Lower bounds from spin-reflection positivity for a 10-site piece of the triangular lattice in the attractive Hubbard model

The sites, with one orbital each, lie on a triangular grid:

 1   2
   3   4   5   6
         7   8   9
              10

The 16 nearest-neighbour bonds are 1–2–3–4–5–6, 7–8–9–10, 1–3, 2–4, 4–7, 5–7, 5–8, 6–8, 6–9 and 8–10. The Hamiltonian is H = −t Σ hᵢⱼ + U Σ nᵢ↑nᵢ↓, where hᵢⱼ = Σσ (c†ᵢσ cⱼσ + h.c.) hops along a bond. Here t = 1 and U = −8, so energies are in units of t.

E(N) is the lowest energy of this finite lattice model with N electrons. We certify E(4) and its even neighbours.

Bounds are rounded outwards (lower ones down, upper ones up), unless marked ≈. Differences and percentages come from the printed numbers, and errors marked < are rounded up.

Every multiplet of 4 electrons has a state with two of each spin. Its amplitudes form a 45×45 matrix W, indexed by the up and down occupations a and b. H acts as L(W) = TW + WT + D∘W, where T is the one-body operator for two spinless fermions, ∘ multiplies entries and D(a, b) = −8a·b. So D is minus a Gram matrix.

Replacing a Hermitian W by |W| can't raise that term and changes no other, so some lowest state has W₀ ⪰ 0 (Lieb). If W ≻ 0 and L(W) ⪰ eW, then E(4) tr(W₀W) = tr(W₀L(W)) ≥ e tr(W₀W). This matrix form of Barta's bound needs only 45×45 factorizations for 2,025 amplitudes. The one-electron levels are −3.479, −2.568, −1.328, −0.192, 0.352, 1 (twice), 1.317, 1.801 and 2.098. W = 1 has L(W) = 2T − 16, so the lowest two give e ≈ 2×(−6.047) − 16 = −28.094. The best determinant found gives −18.62025 and a converged Lanczos vector −19.90468. Errors below are measured from the latter, as shares of the correlation energy between the two, 1.28443.

The matrix exp(−βT) is a number-projected BCS state, and multiplying its entries by exp(−gD), a Gutzwiller factor, keeps it positive. With tr W² = 1 and δ = 10⁻⁷ added to the diagonal, the largest e and the Rayleigh quotient bracket E(4) (a dash is below −100):

β | g = 0 | g = 0.05 | g = 0.1 | g = 0.2 | g = 0.3
0.1 | [−24.2, −17.9] | [−25.3, −17.4] | [−26.1, −16.9] | [−27.1, −16.4] | [−27.7, −16.2]
0.2 | [−21.6, −19.06] | [−23.0, −18.4] | [−24.3, −17.8] | [−26.1, −16.9] | [−27.2, −16.4]
0.3 | [−26.6, −19.31] | [−21.4, −19.17] | [−22.8, −18.5] | [−25.2, −17.3] | [−26.7, −16.6]
0.5 | [−63, −18.4] | [−24.9, −19.47] | [−20.89, −19.43] | [−23.7, −18.1] | [−25.8, −17.0]
1 | [–, −16.4] | [−39, −18.5] | [−24.0, −19.60] | [−22.3, −19.08] | [−24.6, −17.6]
2 | [–, −15.7] | [−47, −17.8] | [−32, −19.22] | [−29.8, −19.26] | [−29.9, −17.8]

The best lower bound here, at β = 0.5 and g = 0.1, errs by 77%, and the best upper bound, at β = 1 and g = 0.1, by 24%. Lanczos vectors grown from W = 1 needn't be positive, so δ is tuned for their lower bounds.

steps | least eigenvalue of W | δ | E(4) ≥ | error | E(4) ≤ | error
4 | 0.03 | 0.1 | −21.15 | 97% | −19.489 | 32%
8 | −0.02 | 0.1 | −21.60 | 132% | −19.866 | 3.0%
12 | 0.003 | 0.003 | −20.96 | 82% | −19.9014 | 0.26%
16 | 5×10⁻⁴ | 0.003 | −20.19 | 22% | −19.90421 | 0.037%
24 | 0.001 | 10⁻⁴ | −19.931 | 2.0% | −19.90468 | <0.0008%

After 72 Lanczos steps, W's eigenvalues begin 0.722, 0.317, 0.292, 0.246 and 0.221. With δ = 10⁻⁷ it proves −19.90471 ≤ E(4) ≤ −19.90468, in 0.02 s. Other sectors go the same way.

N | size of W | free electrons | E(N) ≥ | E(N) ≤ | E(N) − E(N − 2)
2 | 10 | −6.958 | −10.2916 | −10.2915 | –
4 | 45 | −12.094 | −19.9048 | −19.9046 | [−9.6133, −9.6130]
6 | 120 | −14.750 | −28.6766 | −28.6765 | [−8.7720, −8.7717]
8 | 210 | −15.134 | −36.7781 | −36.7780 | [−8.1016, −8.1014]

So at N = 4 the next pair costs 0.8410 to 0.8416 more than the last, against 2.480 for free electrons.